Seven quantum particles joined as a network of 9 bonds: bounds from springs

Seven distinguishable particles of mass 1 move in the three-dimensional continuum at zero total momentum. They are bonded along 15, 16, 24, 25, 34, 35, 45, 47, 56, and H = Σpᵢ²/2mᵢ + Σ_bonds v(r), with ħ = 1. Bound the ground-state energy E for v = ln r and v = r³.

Bounds are rounded outwards (lower ones down, upper ones up), and the constants in their formulas in the safe direction. Percentages come from the printed numbers.

If the kinetic energy is at least Σap², with each p conjugate to its bond, then E is at least the sum of the lowest levels e(a) of ap² + v. The naive split divides each particle's 1/2m equally among its bonds. Any springs kr²/2 on the bonds give a split that wastes nothing: if their ground state has ⟨r²⟩ = (3/2)D on a bond, then a = kD²/2 and p = Σₗ⟨rₗ·r⟩pₗ/⟨r²⟩ (optimized Hall–Post). In the tables D, a and e are rounded down in turn, and sums count each bond of a row. For k = 1 the normal modes' z = ω² solve (z − 2)(z − 3)(z⁴ − 13z³ + 53z² − 71z + 28) = 0, and are 0.704, 1.34, 2, 3, 4.88, 6.07, so Σω = ΣD ≈ 9.82.
bonds | naive a | D | a
15, 56 | 1/4 + 1/10 = 7/20 | 1.076597 | 0.579530
16 | 1/4 + 1/4 = 1/2 | 1.154700 | 0.666666
24, 34 | 1/4 + 1/8 = 3/8 | 1.079036 | 0.582159
25, 35 | 1/4 + 1/10 = 7/20 | 1.059777 | 0.561563
45 | 1/8 + 1/10 = 9/40 | 0.927457 | 0.430088
47 | 1/8 + 1/2 = 5/8 | 1.304398 | 0.850727

For v = ln r, scaling gives e(a) ≥ 1.04433 + (ln a)/2. The best springs obey k ∝ 1/D, solved by iteration (0.07 s) and rounded.
bond | naive e | e at k = 1 | tuned k | D | a | e
15 (×2) | 0.5194 | 0.7715 | 0.81 | 1.20135 | 0.58451 | 0.7758
16 | 0.6977 | 0.8415 | 0.74 | 1.32163 | 0.64628 | 0.8260
24 (×2) | 0.5539 | 0.7738 | 0.83 | 1.17317 | 0.57117 | 0.7642
25 (×2) | 0.5194 | 0.7558 | 0.86 | 1.14069 | 0.55950 | 0.7539
45 | 0.2985 | 0.6224 | 1 | 0.97668 | 0.47695 | 0.6741
47 | 0.8093 | 0.9634 | 0.58 | 1.68529 | 0.82365 | 0.9473
Summing over bonds gives E ≥ 4.9909 (naive), 7.0295 (k = 1) and 7.0352 (tuned k). Parabolas α + 0.466 kr²/2 that touch v lie above it, so envelope theory gives Σα + (3/2)Σω ≤ −0.0931 + 13.1818 × √0.466, and E ≤ 8.9054. A Gaussian with variances sD has ⟨H⟩ ≤ 3.2955/s + 4.5 ln s + 4.1468, so E ≤ 7.2450 at s = 0.732. Write it as exp(−ρ²/4s). Any function of this hyperradius ρ sees at most −0.73234∇² + 9 ln ρ − 8.6052 in 18 dimensions, the operator that reproduces those terms, so E ≤ 7.2036.
Thus 7.0352 ≤ E ≤ 7.2036. Relative to ⟨T⟩ = 4.5, the three splits fall short by 49%, 3.9% and 3.7%, and the envelope misses by 38%. Tuning the springs closes 3% of the gap left at k = 1.

For v = r³, scaling gives e(a) ≥ 3.45056 a^(3/5). The best springs obey k ∝ √D, solved by iteration (0.06 s) and rounded.
bond | naive e | e at k = 1 | tuned k | D | a | e
15 (×2) | 1.837 | 2.48733 | 0.92 | 1.120050 | 0.577075 | 2.48101
16 | 2.276 | 2.70541 | 0.95 | 1.190982 | 0.673758 | 2.72265
24 (×2) | 1.915 | 2.49410 | 0.93 | 1.123495 | 0.586942 | 2.50637
25 (×2) | 1.837 | 2.44078 | 0.92 | 1.107042 | 0.563749 | 2.44647
45 | 1.409 | 2.07981 | 0.86 | 0.978786 | 0.411949 | 2.02672
47 | 2.602 | 3.13158 | 1 | 1.309138 | 0.856921 | 3.14524
Summing over bonds gives E ≥ 17.465 (naive), 22.76122 (k = 1) and 22.76231 (tuned k). Parabolas α + 3.16 kr²/2 that touch v lie below it, so envelope theory gives Σα + (3/2)Σω ≥ −4.218 + 14.204 × √3.16, and E ≥ 21.031. A Gaussian with variances sD has ⟨H⟩ ≤ 3.5513/s + 69.244 s^(3/2), so E ≤ 22.839 at s = 0.259. Functions of its hyperradius see at most −0.78918∇² + 0.87101 ρ³ in 18 dimensions, so E ≤ 22.820.
Thus 22.76231 ≤ E ≤ 22.820. Relative to the best upper bound, the three splits fall short by 23%, 0.26% and 0.25%, and the envelope misses by 7.8%. Tuning the springs closes 2% of the gap left at k = 1.